A lower bound worked in full for chlorine peroxide (ClOOCl) with Cl1–O1 at 3 Å, (4e, 4o)

The model geometry is C2, with these bond lengths in Å: Cl1–O1, Cl2–O2 1.78; O1–O2 1.31. Angle: Cl1–O1–O2 112°. Dihedral: Cl1–O1–O2–Cl2 −83°. From there Cl1–O1 is set to 3 Å, the pieces moving rigidly. H is the Coulomb Hamiltonian of 4 electrons in the 4 natural orbitals of a singlet CASSCF/def2-SVP solution, with 23 inner orbitals kept full.

Orbitals (main atomic weights):
1: σ(Cl2–O2); O2 2p 54%, Cl2 3p 42%
2: σ(Cl1–O1); Cl1 3p 50%, O1 2p 45%
3: σ*(Cl1–O1); Cl1 3p 50%, O1 2p 44%
4: σ*(Cl2–O2); Cl2 3p 52%, O2 2p 36%

With E_pq = Σ_σ a†_pσ a_qσ, and leaving out the constant energy of the nuclei and inner orbitals, H = Σ h_pq E_pq + ½ Σ (pq|rs)(E_pq E_rs − δ_qr E_ps). The integrals below, rounded to whole millihartrees (mEh), define this finite model, whose lower bounds say nothing about the continuum. Those not related to them by permutation symmetry are zero.
h₁₁ = −1631, h₂₂ = −1257, h₃₃ = −1222, h₄₄ = −1224, h₁₄ = −197, h₂₃ = 226
(11|11) = 537, (22|22) = 408, (33|33) = 423, (44|44) = 574, (11|22) = 231, (11|33) = 234, (11|44) = 544, (22|33) = 415, (22|44) = 227, (33|44) = 230
(12|12) = 2, (13|13) = 2, (14|14) = 189, (23|23) = 231, (24|24) = 2, (34|34) = 2
(11|14) = 87, (11|23) = −96, (12|13) = −2, (12|23) = 1, (12|24) = 2, (12|34) = −2, (13|24) = −2, (13|34) = 2, (14|22) = 54, (14|23) = −43, (14|33) = 56, (14|44) = 78, (22|23) = −50, (23|33) = −54, (23|44) = −94, (24|34) = −2

Enclose its lowest singlet energy E by a trial state and a certificate short enough to check.

Energy bounds are rounded outwards (lower ones down, upper ones up), and floors on eigenvalues and the certificate's constant are rounded down. Gaps come from the printed energies.

The determinant Φ with occupations |2200⟩ has E₀ = 2h₁₁ + 2h₂₂ + (11|11) + (22|22) + 4(11|22) − 2(12|12) = −3911. These orthogonal functions have its spin:
E₃₂²Φ/2, with coupling to Φ (23|23) = 231, lies −2h₂₂ + 2h₃₃ − (22|22) + (33|33) − 4(11|22) + 4(11|33) + 2(12|12) − 2(13|13) = 97 above it
E₄₁²Φ/2, with coupling to Φ (14|14) = 189, lies −2h₁₁ + 2h₄₄ − (11|11) + (44|44) − 4(11|22) + 4(22|44) + 2(12|12) − 2(24|24) = 835 above it
E₃₁²E₄₂²Φ/4, with coupling to Φ 0
On Φ and these, H − E₀ has the lower triangle [0; 231, 97; 189, 0, 835; 0, 189, 231, 932]. The coefficients 1, −0.81, −0.22, 0.18 give E ≤ −3911 − 396.5351/1.7369 ≤ −4139.30. Full CI, which is numerically exact, gives E ≤ −4139.536, so the correlation energy E₀ − E is 228.536 mEh.

On 4 electrons, H is a sum over pairs of K = (h + h′)/3 + v, where h and h′ act on the pair's two electrons and v is their repulsion. A singlet has on average 3 singlet and 3 triplet pairs. Each costs at least K's lowest eigenvalue for its spin (the D condition). The normalized pair 11 has 2×(−1631)/3 + 537 = −550.3, and 12 has (−1631 − 1257)/3 + 231 ± 2. Here are K's blocks, as rounded lower triangles, each with a floor on its eigenvalues that was proved by exact elimination.
Singlet 11, 12, 13, 14, 22, 23, 24, 33, 34, 44: [−550.3; 0, −729.7; 0, −22.7, −715.0; 30.2, 0, 0, −218.7; 2.0, 0, 1.4, 2.8, −430.0; −2.8, 1.0, 0, −4.0, 35.8, −180.3; 0, −9.7, −45.0, 0, 0, 0, −598.0; 2.0, 0, 0, 2.8, 231.0, 30.2, 0, −391.7; 0, −45.0, −7.7, 0, 0, 0, −20.7, 0, −583.3; 189.0, 0, 0, 17.4, 2.0, −2.8, 0, 2.0, 0, −242.0] ≥ −764.8
Triplet 12, 13, 23, 24, 34: [−733.7; −18.7, −719.0; 1.0, 0, −642.3; 13.7, 41.0, 0, −602.0; 41.0, 11.7, 0, −16.7, −587.3] ≥ −764.9
Triplet 14: at least −596.7
So E ≥ −3×764.8 − 3×764.9 = −4589.1, a gap of 197% of the correlation energy.

Holes give the Q condition. The full shell has the Fock elements F₁₁ = −1631 + 537 + 2×231 − 2 + 2×234 − 2 + 2×544 − 189 = 731, F₂₂ = −1257 + 408 + 2×231 − 2 + 2×415 − 231 + 2×227 − 2 = 662, F₃₃ = −1222 + 423 + 2×234 − 2 + 2×415 − 231 + 2×230 − 2 = 724, F₄₄ = −1224 + 574 + 2×544 − 189 + 2×227 − 2 + 2×230 − 2 = 1159, F₁₃ = −1, F₁₄ = 184 and F₂₃ = −254, and the energy tr(h + F) = −2058. Its 4 holes have −F for h and the same repulsion, and form 3 singlet and 3 triplet pairs.
Singlet 11, 12, 13, 14, 22, 23, 24, 33, 34, 44: [49.7; 0, −231.3; 0.5, −13.3, −249.0; 36.3, 0, 0, 103.0; 2.0, 0, 1.4, 2.8, −33.3; −2.8, 1.3, 0, −4.0, 49.0, 184.0; 0, −5.3, −45.0, 0, 0, 0, −378.0; 2.0, 0, 0.5, 2.8, 231.0, 43.4, 0, −59.7; 0, −45.0, −3.3, 0.3, 0, 0, −11.3, 0, −395.7; 189.0, 0, 0, 23.6, 2.0, −2.8, 0, 2.0, 0, −198.7] ≥ −415.4
Triplet 12, 13, 14, 23, 24, 34: [−235.3; −9.3, −253.0; 0, 0, −275.0; 0.7, 0, 0, −278.0; 9.3, 41.0, 0, 0, −382.0; 41.0, 7.3, 0.3, 0, −7.3, −399.7] ≥ −415.8
So E ≥ −2058 − 3×415.4 − 3×415.8 = −4551.6, a gap of 180%.

Subtracting squares first does better. Let γ_pq = ⟨E_pq⟩ and Γ_pq,rs = Σ_στ ⟨a†_pσ a†_qτ a_sτ a_rσ⟩ = Γ_qp,sr = Γ_rs,pq in a real state, so that ⟨H⟩ = Σ h_pq γ_pq + ½ Σ (pr|qs) Γ_pq,rs. ‖B‖² is ⟨B†B⟩ summed over any spin components, and P†_pq = a†_p↑a†_q↓ + a†_q↑a†_p↓ (one term if p = q).
s₁ = ‖P†₁₁ + 0.24P†₁₄ + 0.22P†₄₄‖² = 1.1636 − 1.0576γ₁₁ − 0.106γ₄₄ − 0.5856γ₁₄ + 0.5Γ₁₁,₁₁ + 0.0576Γ₁₄,₁₄ + 0.0576Γ₁₄,₄₁ + 0.0242Γ₄₄,₄₄ + 0.48Γ₁₁,₁₄ + 0.22Γ₁₁,₄₄ + 0.1056Γ₁₄,₄₄
s₂ = ‖E₁₄ − 0.24E₂₃ − 0.23E₃₂ + 0.22E₄₁‖² = 0.0484γ₁₁ + 0.0529γ₂₂ + 0.0576γ₃₃ + γ₄₄ + 1.0484Γ₁₄,₄₁ + 0.1105Γ₂₃,₃₂ + 0.44Γ₁₁,₄₄ − 0.5656Γ₁₂,₄₃ − 0.5812Γ₁₃,₄₂ + 0.1104Γ₂₂,₃₃
s₃ = ‖P†₂₂ + 0.79P†₃₃ + 0.3P†₂₃‖² = 1.8041 − 1.09γ₂₂ − 0.7141γ₃₃ − 1.074γ₂₃ + 0.5Γ₂₂,₂₂ + 0.09Γ₂₃,₂₃ + 0.09Γ₂₃,₃₂ + 0.31205Γ₃₃,₃₃ + 0.6Γ₂₂,₂₃ + 0.79Γ₂₂,₃₃ + 0.474Γ₂₃,₃₃
s₄ = ‖P†₁₄ − 0.24P†₁₁ − 0.04P†₄₄‖² = 2.0592 − 1.0576γ₁₁ − 1.0016γ₄₄ + 0.56γ₁₄ + 0.0288Γ₁₁,₁₁ + Γ₁₄,₁₄ + Γ₁₄,₄₁ + 0.0008Γ₄₄,₄₄ − 0.48Γ₁₁,₁₄ + 0.0096Γ₁₁,₄₄ − 0.08Γ₁₄,₄₄
s₅ = ‖P†₂₃ − 0.18P†₂₂ − 0.15P†₃₃‖² = 2.0549 − 1.0324γ₂₂ − 1.0225γ₃₃ + 0.66γ₂₃ + 0.0162Γ₂₂,₂₂ + Γ₂₃,₂₃ + Γ₂₃,₃₂ + 0.01125Γ₃₃,₃₃ − 0.36Γ₂₂,₂₃ + 0.027Γ₂₂,₃₃ − 0.3Γ₂₃,₃₃

In ⟨H⟩ − 249.3s₁ − 144s₂ − 109.6s₃ − 121.2s₄ − 8.5s₅, these coefficients change:
constant: −1.1636×249.3 − 1.8041×109.6 − 2.0592×121.2 − 2.0549×8.5 ≥ −754.86
γ₁₁: −1631 + 1.0576×249.3 − 0.0484×144 + 1.0576×121.2 ≈ −1246.13
γ₂₂: −1257 − 0.0529×144 + 1.09×109.6 + 1.0324×8.5 ≈ −1136.38
γ₃₃: −1222 − 0.0576×144 + 0.7141×109.6 + 1.0225×8.5 ≈ −1143.34
γ₄₄: −1224 + 0.106×249.3 − 144 + 1.0016×121.2 ≈ −1220.18
γ₁₄: −394 + 0.5856×249.3 − 0.56×121.2 ≈ −315.88
γ₂₃: 452 + 1.074×109.6 − 0.66×8.5 ≈ 564.1
Γ₁₁,₁₁: 268.5 − 0.5×249.3 − 0.0288×121.2 ≈ 140.36
Γ₁₄,₁₄: 544 − 0.0576×249.3 − 121.2 ≈ 408.44
Γ₁₄,₄₁: 189 − 0.0576×249.3 − 1.0484×144 − 121.2 ≈ −97.53
Γ₂₂,₂₂: 204 − 0.5×109.6 − 0.0162×8.5 ≈ 149.06
Γ₂₃,₂₃: 415 − 0.09×109.6 − 8.5 ≈ 396.64
Γ₂₃,₃₂: 231 − 0.1105×144 − 0.09×109.6 − 8.5 ≈ 196.72
Γ₃₃,₃₃: 211.5 − 0.31205×109.6 − 0.01125×8.5 ≈ 177.2
Γ₄₄,₄₄: 287 − 0.0242×249.3 − 0.0008×121.2 ≈ 280.87
Γ₁₁,₁₄: 174 − 0.48×249.3 + 0.48×121.2 ≈ 112.51
Γ₁₁,₄₄: 189 − 0.22×249.3 − 0.44×144 − 0.0096×121.2 ≈ 69.63
Γ₁₂,₄₃: −86 + 0.5656×144 ≈ −4.55
Γ₁₃,₄₂: −86 + 0.5812×144 ≈ −2.31
Γ₁₄,₄₄: 156 − 0.1056×249.3 + 0.08×121.2 ≈ 139.37
Γ₂₂,₂₃: −100 − 0.6×109.6 + 0.36×8.5 = −162.7
Γ₂₂,₃₃: 231 − 0.1104×144 − 0.79×109.6 − 0.027×8.5 ≈ 128.29
Γ₂₃,₃₃: −108 − 0.474×109.6 + 0.3×8.5 ≈ −157.4
Sharing each, unrounded, among its equal moments gives new integrals, and a new K.
Singlet 11, 12, 13, 14, 22, 23, 24, 33, 34, 44: [−550.03; 0, −561.17; 0, −3.98, −560.49; 5.10, 0, 0, −511.19; 2.00, 0, 1.41, 2.83, −459.46; −2.83, 1.00, 0, −4.00, 17.91, −166.55; 0, 3.35, −3.15, 0, 0, 0, −556.52; 2.00, 0, 0, 2.83, 128.29, 21.66, 0, −407.82; 0, −4.28, 5.35, 0, 0, 0, −1.98, 0, −555.84; 69.63, 0, 0, 24.10, 2.00, −2.83, 0, 2.00, 0, −251.71] ≥ −565.72
Triplet 12, 13, 23, 24, 34: [−565.17; 0.02, −564.49; 1.00, 0, −559.99; 0.65, −0.85, 0, −560.52; 0.28, −1.35, 0, 2.02, −559.84] ≥ −565.47
Triplet 14: at least −316.14
So E ≥ −754.86 − 3×565.72 − 3×565.47 = −4148.43, a gap of 3.9%, and with the short trial state −4148.43 ≤ E ≤ −4139.30.

What each square buys, with the weights optimized afresh each time:
square | E ≥ with those up to it | E ≥ with all but it
s₁ | −4309.6 | −4396
s₂ | −4248.1 | −4251.3
s₃ | −4217.2 | −4228.0
s₄ | −4149.9 | −4217.2
s₅ | −4148.4 | −4149.9

A semidefinite program over all squares of aa, a†a† and a†a (DQG) certifies −4139.857 (a gap of 0.14%, in 0.05 s). Adding T1 and T2′, the sums of two squares of cubic operators whose three-electron terms cancel, gives −4139.541 (a gap of 0.0022%, in 0.1 s).